A stack of five layers of electrons and holes

Fermions with the Coulomb interaction fill parallel planes, each with density 1/(πr_s²) and a neutralizing background in that plane, with no tunnelling. In Hartree units, we bound the ground-state energy per particle, ε, for d = 1, 2 and 4.

Layer | Height z | Charge | r_s | Flavours | Principal masses
1 | 0 | −1 | 3 | 6 | 5, 25
2 | d | 1 | 1.5 | 2 | 1, 9
3 | 2d | 1 | 1.5 | 6 | 1, 9
4 | 3d | −1 | 3 | 2 | 5
5 | 5d | −1 | 1.5 | 6 | 2, 18

Bounds on ε are rounded outwards (lower ones down, upper ones up). Gaps and the trial's gain come from the printed numbers.

A layer with ν flavours has kinetic energy at least t = 1/(ν m r_s²), and its Fermi sea has the exchange energy −8/(3π√ν r_s), with m the masses' geometric mean and exchange reduced by the ellipse. From above, each layer is independently a sea, a polarized sea or a crystal (a polarized determinant of Gaussians on a triangular lattice). Let x be its share of the particles.

Layer | Share x | t | Exchange | Best state | Kinetic | Potential
1 | 1/14 | 0.00166 | −0.111 | crystal | 0.0316 | −0.3377
2 | 4/14 | 0.07407 | −0.372 | polarized | 0.1481 | −0.5259
3 | 4/14 | 0.02469 | −0.215 | polarized | 0.1481 | −0.5259
4 | 1/14 | 0.01111 | −0.200 | crystal | 0.0445 | −0.3313
5 | 4/14 | 0.01235 | −0.215 | crystal | 0.1555 | −0.6111
So Σxt = 0.03266 and ε ≤ −0.388.

From below (Onsager, Lieb–Narnhofer), smear each charge of layer i, and its background, over a ball of radius Rᵢ, and let zᵢⱼ be the layers' distances. By Newton's theorem that can only lower repulsion, and leaves attraction alone if Rᵢ + Rⱼ ≤ zᵢⱼ. The smeared energy is positive, once the self-energies 3x/(5R) are added. A sheet's potential is −2πn|z|, so unsmearing the backgrounds costs xᵢ⟨|zᵢⱼ + h − h′| − zᵢⱼ⟩/r_s,j² for each ordered pair of layers, h and h′ being heights in their balls. Within a layer that's 18xR/(35r_s²). For hollow shells 3/5 and 18/35 become 1/2 and 2/3.

d = 1 | 1 | 2 | 3 | 4 | 5
R | 0.35 | 0.65 | 0.65 | 0.35 | 1.62
R/r_s | 0.12 | 0.43 | 0.43 | 0.12 | 1.1
self-energy | 0.12245 | 0.26374 | 0.26374 | 0.12245 | 0.10582
own background | 0.00143 | 0.04245 | 0.04245 | 0.00143 | 0.10580
Opposite charges about touch for 1–2 (0.35 + 0.65 ≤ 1) and 3–4 (0.65 + 0.35 ≤ 1). The overlap 2–3 (0.65 + 0.65 > 1) costs 0.00011. So ε ≥ 0.03266 − 0.87820 − 0.19356 − 0.00011, which certifies −1.040.

d = 2 | 1 | 2 | 3 | 4 | 5
R | 0.83 | 1.17 | 1.17 | 0.83 | 1.62
R/r_s | 0.28 | 0.78 | 0.78 | 0.28 | 1.1
self-energy | 0.05164 | 0.14652 | 0.14652 | 0.05164 | 0.10582
own background | 0.00339 | 0.07641 | 0.07641 | 0.00339 | 0.10580
Opposite charges about touch for 1–2 (0.83 + 1.17 ≤ 2) and 3–4 (1.17 + 0.83 ≤ 2). The overlap 2–3 (1.17 + 1.17 > 2) costs 0.00002. So ε ≥ 0.03266 − 0.50214 − 0.26540 − 0.00002, which certifies −0.735.

d = 4 | 1 | 2 | 3 | 4 | 5
R | 2.42 | 1.58 | 1.58 | 2.42 | 1.62
R/r_s | 0.81 | 1.1 | 1.1 | 0.81 | 1.1
self-energy | 0.01771 | 0.10850 | 0.10850 | 0.01771 | 0.10582
own background | 0.00988 | 0.10318 | 0.10318 | 0.00988 | 0.10580
Opposite charges about touch for 1–2 (2.42 + 1.58 ≤ 4) and 3–4 (1.58 + 2.42 ≤ 4). No two layers' balls overlap. So ε ≥ 0.03266 − 0.35824 − 0.33192, which certifies −0.658.

ε ≥ | d = 1 | d = 2 | d = 4
equal shells | −1.100 (R = 0.5) | −0.732 (R = 1) | −0.695 (R = 1.37)
unequal shells | −0.946 | −0.723 | −0.683
unequal balls | −1.040 | −0.735 | −0.658
best gap/0.421, the trial's gain over Σxt | 133% | 80% | 64%